Exactly solvable pieces for the SU(3) Heisenberg model on a modulated simple cubic lattice, J = (1/2, 1/4, 1)

SU(3) spins, each with three colours, sit on an infinite simple cubic lattice with a periodic pattern of couplings. Its 3D cell has four sites (A1 to A4), and A4(1,0,0) is A4 shifted by (1,0,0) cells. Each cell's twelve bonds form three symmetry classes:
class 1, J₁ = 1/2: A1–A2, A1–A3, A2–A4, A3–A4 (making squares)
class 2, J₂ = 1/4: A1–A4(1,0,0), A1–A4(1,1,1), A2–A3(0,−1,0), A2–A3(0,0,1) (making chains)
class 3, J₃ = 1: A1–A2(1,1,0), A1–A3(1,0,1), A2–A4(1,0,1), A3–A4(1,1,0) (making squares)
H = Σ J Pᵢⱼ counts each bond once, and Pᵢⱼ swaps two sites' colours. Bound the ground-state energy per site, e.

Decimal bounds are rounded outwards (lower ones down, upper ones up). Gaps and percentages come from the printed numbers.

Let pₖ be the mean of ⟨P⟩ over class k. The classes have 1, 1 and 1 bonds per site, so e = (1/2)p₁ + (1/4)p₂ + p₃. An operator inequality on a small piece, averaged over its symmetry copies, constrains p₁, p₂ and p₃ in any state. Minimizing e under such constraints gives a lower bound. A piece's sites are numbered as listed. The sum C of all swaps within a set equals Σ (column − row) over the boxes of its Young diagram, which has at most three rows, and subsets' diagrams combine by the Littlewood–Richardson rule. Diagrams are given by row lengths, in the order of the C terms.

Single bonds allow −1 ≤ p₁, p₂, p₃ ≤ 1, so e ≥ −7/4, with the optimum p = (−1, −1, −1).

Stars.
(a) On the three-arm star {A1, A4(1,0,0), A2(1,1,0), A3(1,0,1)}, P₁₂+P₁₃+P₁₄ = C(1…4) − C(2…4) has minimum −2, at [2,1,1] [2,1] (C = −2, 0), and next −1, at [3,1] [3] (C = 2, 3). Its bonds 1–2 (class 2) and 1–3, 1–4 (class 3) give p₂ + 2p₃ ≥ −2, which the last optimum's −3 violates.
(b) On the four-arm star {A1, A2, A3, A2(1,1,0), A3(1,0,1)}, P₁₂+P₁₃+P₁₄+P₁₅ = C(1…5) − C(2…5) has minimum −2, at [2,2,1] [2,2] (C = −2, 0) and [3,1,1] [3,1] (C = 0, 2), and next −1, at [4,1] [4] (C = 5, 6). Its bonds 1–2, 1–3 (class 1) and 1–4, 1–5 (class 3) give 2p₁ + 2p₃ ≥ −2, which the last optimum's −4 violates.
By (a) and (b), e = (1/4)(p₂ + 2p₃) + (1/4)(2p₁ + 2p₃) ≥ −1/2 − 1/2 = −1, now at p = (0, 0, −1).

Complete multipartite pieces.
(c) On the square {A1, A4(2,1,1), A2(1,1,0), A3(1,0,1)} (opposite corners first), P₁₃+P₁₄+P₂₃+P₂₄ = C(1…4) − C(3,4) − C(1,2) has minimum −2, at [2,1,1] [2] [1,1] (C = −2, 1, −1) and [2,2] [2] [2] (C = 0, 1, 1), up to swapping like groups of sites, and next 0, for example at [2,1,1] [1,1] [1,1] (C = −2, −1, −1). Its four bonds of class 3 give 4p₃ ≥ −2, which the last optimum's −4 violates.
The new optimum also rests on a piece of an earlier kind.
(d) On the six-arm star {A1, A2, A3, A4(1,0,0), A2(1,1,0), A3(1,0,1), A4(1,1,1)}, P₁₂+P₁₃+P₁₄+P₁₅+P₁₆+P₁₇ = C(1…7) − C(2…7) has minimum −2, at [3,3,1] [3,3] (C = 1, 3), [4,2,1] [4,2] (C = 3, 5) and [5,1,1] [5,1] (C = 7, 9), and next −1. Its bonds 1–2, 1–3 (class 1), 1–4, 1–7 (class 2) and 1–5, 1–6 (class 3) give 2p₁ + 2p₂ + 2p₃ ≥ −2, which the last optimum's −2 just meets.
By (b), (d) and (c), e = (1/8)(2p₁ + 2p₃) + (1/8)(2p₁ + 2p₂ + 2p₃) + (1/8)(4p₃) ≥ −1/4 − 1/4 − 1/4 = −3/4, now at p = (−1/2, 0, −1/2).

Trial states give upper bounds.
A group of n sites, antisymmetrized in n colours, has P = −1 inside. Between groups of n and m sites with s colours in common, ⟨P⟩ = s/(nm).
Colour {A1, A3(1,0,1)} with 1,2, {A2, A1(−1,−1,0)} with 2,3, {A3, A4(1,1,0)} with 2,3, {A4, A2(−1,0,−1)} with 1,3, {A2(0,0,1), A1(−1,−1,1)} with 1,2 and {A4(0,0,1), A3(−1,−1,1)} with 1,3, and repeat by (1,1,1), (1,0,0) and (0,1,−2). Then p₁ = 1/4, p₂ = 1/4 and p₃ = (6 × (−1) + 6 × 1/4)/12 = −3/8, so e ≤ −3/16 = −0.1875.
Colour {A1, A3, A3(1,0,1)} with 1,2,3, {A2, A1(−1,−1,0), A4(1,0,1)} with 1,2,3, {A4, A3(−1,−1,0), A1(−2,−1,−1)} with 1,2,3 and {A2(0,0,1), A2(1,0,2), A4(1,0,2)} with 1,2,3, and repeat by (1,1,2), (1,0,0) and (0,1,−1). Then p₁ = (2 × (−1) + 10 × 1/3)/12 = 1/9, p₂ = 1/3 and p₃ = (6 × (−1) + 6 × 1/3)/12 = −1/3, so e ≤ −7/36 < −0.1944.
Random colours have e = 7/12, and the second state gains 7/9 on that.

Each row keeps the pieces above it, except in the last column. Gaps run from the exact fractions above to the −7/36 of the second state, relative to that gain.
pieces added | inequalities kept for these pieces (the strongest for each left side) | e ≥ | gap | e ≥ from these and single bonds
single bonds | 6 | −1.7500 | 200% | −1.7500
stars | 16 | −1.0000 | 104% | −1.0000
complete multipartite pieces | 4 | −0.7500 | 71% | −0.8750
The last column also rests on:
  p₁ + 2p₂ + p₃ ≥ −2, from equal weights on the square {A1, A2(1,0,0), A4(1,0,0), A3(1,0,1)} (opposite corners first)
  2p₁ + 2p₃ ≥ −2, from equal weights on the square {A1, A4(1,1,0), A3, A2(1,1,0)} (opposite corners first)
  for complete multipartite pieces, e = (1/8)(p₁ + 2p₂ + p₃) + (3/16)(2p₁ + 2p₃) + (1/8)(4p₃) ≥ −1/4 − 3/8 − 1/4 = −7/8
Of the inequalities kept in all rows together, 14 aren't printed above, as no bound in the table needs them.

So −0.7500 ≤ e ≤ −0.1944. The second state leaves slack 14/9 in (b), 20/9 in (d) and 2/3 in (c). Multiplied by 1/8, 1/8 and 1/8, that is 35%, 50% and 15% of the gap of 5/9. With e ≤ −7/36, single bonds and the lettered inequalities force −0.500 ≤ p₃ ≤ 0.408.

Varying J₁ alone also uses:
  2p₂ + 2p₃ ≥ −2, from equal weights on the four-arm star {A1, A4(1,0,0), A2(1,1,0), A3(1,0,1), A4(1,1,1)}
  4p₁ ≥ −2, from equal weights on the square {A1, A4, A2, A3} (opposite corners first)
The bound is then a broken line:
J₁ | optimal p | e ≥
0 to 1/4 | (0, −1/2, −1/2) | −5/8
1/4 to 2 | (−1/2, 0, −1/2) | −1/2 − (1/2)J₁